Entropy of a five-state model with exclusions on the square lattice

Each site of the infinite square lattice is in one of the states a, b, c, d, e. Nearest neighbours must form one of the pairs aa, ab, ac, ad, bb, ce, in either order. All allowed configurations have weight 1. Bound κ = lim Z^(1/N), where Z sums these weights on a rectangle of N sites with free boundaries. The entropy per site is ln κ.

Bounds are rounded outwards (lower ones down, upper ones up). Gaps and percentages come from the printed numbers.

Let λₙ and μₙ be the growth factors of Z per row on an open strip and on a cylinder, with rows of n sites. Building Z column by column instead uses a matrix S that is symmetric, because the weights are mirror symmetric. Rayleigh's principle for S, with half of a strip as trial vector, gives κ^(n−m) ≥ λₙ/λₘ for odd m < n, and tr Sⁿ gives κⁿ ≤ μₙ for even n (Calkin–Wilf).

Each growth factor is the top eigenvalue of a transfer matrix T. Rows equivalent under spatial symmetry form one class, as do those joined by a slash, which continue alike. Entry (i, j) sums the weights of all rows of class j that can follow one of class i. Rows that are forbidden, or that nothing can follow, are left out.

Strip of 1, on a, b, c, d, e: T = [1 1 1 1 0; 1 1 0 0 0; 1 0 0 0 1; 1 0 0 0 0; 0 0 1 0 0] has the characteristic factor x⁴ − x³ − 4x² + 1, so λ₁ ≈ 2.5231.
Strip of 2, on aa, ab, ac, ad, bb, ce: T = [1 2 2 2 1 0; 1 2 1 1 1 0; 1 1 1 1 0 1; 1 1 1 1 0 0; 1 2 0 0 1 0; 0 0 1 0 0 1] maps (39, 31, 22, 21, 23, 5) to (210, 167, 118, 113, 124, 27), so 118/22 ≤ λ₂ ≤ 27/5. Numerically, λ₂ ≈ 5.3822. Closing it changes nothing, so μ₂ = λ₂.
Strip of 3, on aaa, aab, aac, aad, aba, abb, aca, ace, ada, bab, bac, bad, bbb, cac, cad, cec, dad, ece: T = [1 2 2 2 1 2 1 0 1 1 2 2 1 1 2 0 1 0; 1 2 1 1 1 2 1 0 1 1 1 1 1 0 0 0 0 0; 1 1 1 1 1 1 1 1 1 0 0 0 0 0 0 0 0 0; 1 1 1 1 1 1 1 0 1 0 0 0 0 0 0 0 0 0; 1 2 2 2 1 2 0 0 0 1 2 2 1 1 2 0 1 0; 1 2 1 1 1 2 0 0 0 1 1 1 1 0 0 0 0 0; 1 2 2 2 0 0 0 0 0 1 2 2 0 1 2 1 1 0; 0 0 1 0 0 0 0 0 0 0 1 0 0 1 1 1 0 0; 1 2 2 2 0 0 0 0 0 1 2 2 0 1 2 0 1 0; 1 2 0 0 1 2 1 0 1 1 0 0 1 0 0 0 0 0; 1 1 0 0 1 1 1 1 1 0 0 0 0 0 0 0 0 0; 1 1 0 0 1 1 1 0 1 0 0 0 0 0 0 0 0 0; 1 2 0 0 1 2 0 0 0 1 0 0 1 0 0 0 0 0; 1 0 0 0 1 0 1 2 1 0 0 0 0 0 0 0 0 1; 1 0 0 0 1 0 1 1 1 0 0 0 0 0 0 0 0 0; 0 0 0 0 0 0 1 2 0 0 0 0 0 0 0 0 0 1; 1 0 0 0 1 0 1 0 1 0 0 0 0 0 0 0 0 0; 0 0 0 0 0 0 0 0 0 0 0 0 0 1 0 1 0 0] maps (279, 210, 135, 132, 247, 179, 186, 37, 184, 169, 113, 109, 137, 83, 79, 23, 76, 9) to (3275, 2469, 1589, 1552, 2905, 2099, 2186, 433, 2163, 1980, 1322, 1285, 1610, 979, 933, 269, 896, 106), so 269/23 ≤ λ₃ ≤ 933/79. Numerically, λ₃ ≈ 11.750.
Cylinder of 3, on aaa, aab, aac/aad, abb, bbb: T = [1 3 6 3 1; 1 3 4 3 1; 1 2 4 1 0; 1 3 2 3 1; 1 3 0 3 1] has the characteristic factor x³ − 12x² + 16x + 32, so μ₃ ≈ 10.103.
Cylinder of 4, on aaaa, aaab, aaac, aaad, aabb, abab, abac, abad, abbb, acac, acad, acec, adad, bbbb, cece: T = [1 4 4 4 4 2 4 4 4 2 4 0 2 1 0; 1 4 3 3 4 2 3 3 4 1 2 0 1 1 0; 1 3 3 3 2 1 2 2 1 1 2 1 1 0 0; 1 3 3 3 2 1 2 2 1 1 2 0 1 0 0; 1 4 2 2 4 2 2 2 4 0 0 0 0 1 0; 1 4 2 2 4 2 2 2 4 1 2 0 1 1 0; 1 3 2 2 2 1 2 2 1 1 2 1 1 0 0; 1 3 2 2 2 1 2 2 1 1 2 0 1 0 0; 1 4 1 1 4 2 1 1 4 0 0 0 0 1 0; 1 2 2 2 0 1 2 2 0 1 2 2 1 0 1; 1 2 2 2 0 1 2 2 0 1 2 1 1 0 0; 0 0 1 0 0 0 1 0 0 1 1 2 0 0 1; 1 2 2 2 0 1 2 2 0 1 2 0 1 0 0; 1 4 0 0 4 2 0 0 4 0 0 0 0 1 0; 0 0 0 0 0 0 0 0 0 1 0 2 0 0 1] maps (262, 219, 151, 150, 176, 194, 138, 137, 152, 108, 107, 24, 106, 127, 7) to (6125, 5121, 3522, 3498, 4117, 4545, 3221, 3197, 3541, 2529, 2498, 559, 2474, 2965, 163), so 163/7 ≤ μ₄ ≤ 4545/194. Numerically, μ₄ ≈ 23.359.

Each eigenvalue lies between a Rayleigh quotient and the largest ratio (Tv)ᵢ/vᵢ of a positive vector (Collatz–Wielandt), and what follows uses those enclosures unrounded, or the exact values. The table takes the best m, and gives the least gap so far in ln κ over the entropy, Δ ≈ 0.782 per site. The time at n = 5 includes finding μ₅.
n | m | κ ≥ | κ ≤ | gap/Δ | time
2 | 1 | 2.1331 | 2.3200 | 11% | <0.01 s
3 | 1 | 2.1580 | – | 9.3% | <0.01 s
4 | 3 | 2.1845 | 2.1985 | 0.82% | <0.01 s
5 | 3 | 2.1850 | – | 0.79% | 0.03 s
6 | 5 | 2.1857 | 2.1881 | 0.14% | 0.3 s
7 | 5 | 2.1858 | – | 0.13% | 0.3 s
8 | 7 | 2.18590 | 2.18638 | 0.028% | 11 s

Parity matters here: μ₃^(1/3) = 2.162 is below κ.

Altogether 0.78202 ≤ ln κ ≤ 0.78225. Averaging each interaction independently, like Pauling, gives κ ≈ 5 × (2/5)² = 0.80000, whose logarithm lies 129% of Δ below the lower bound.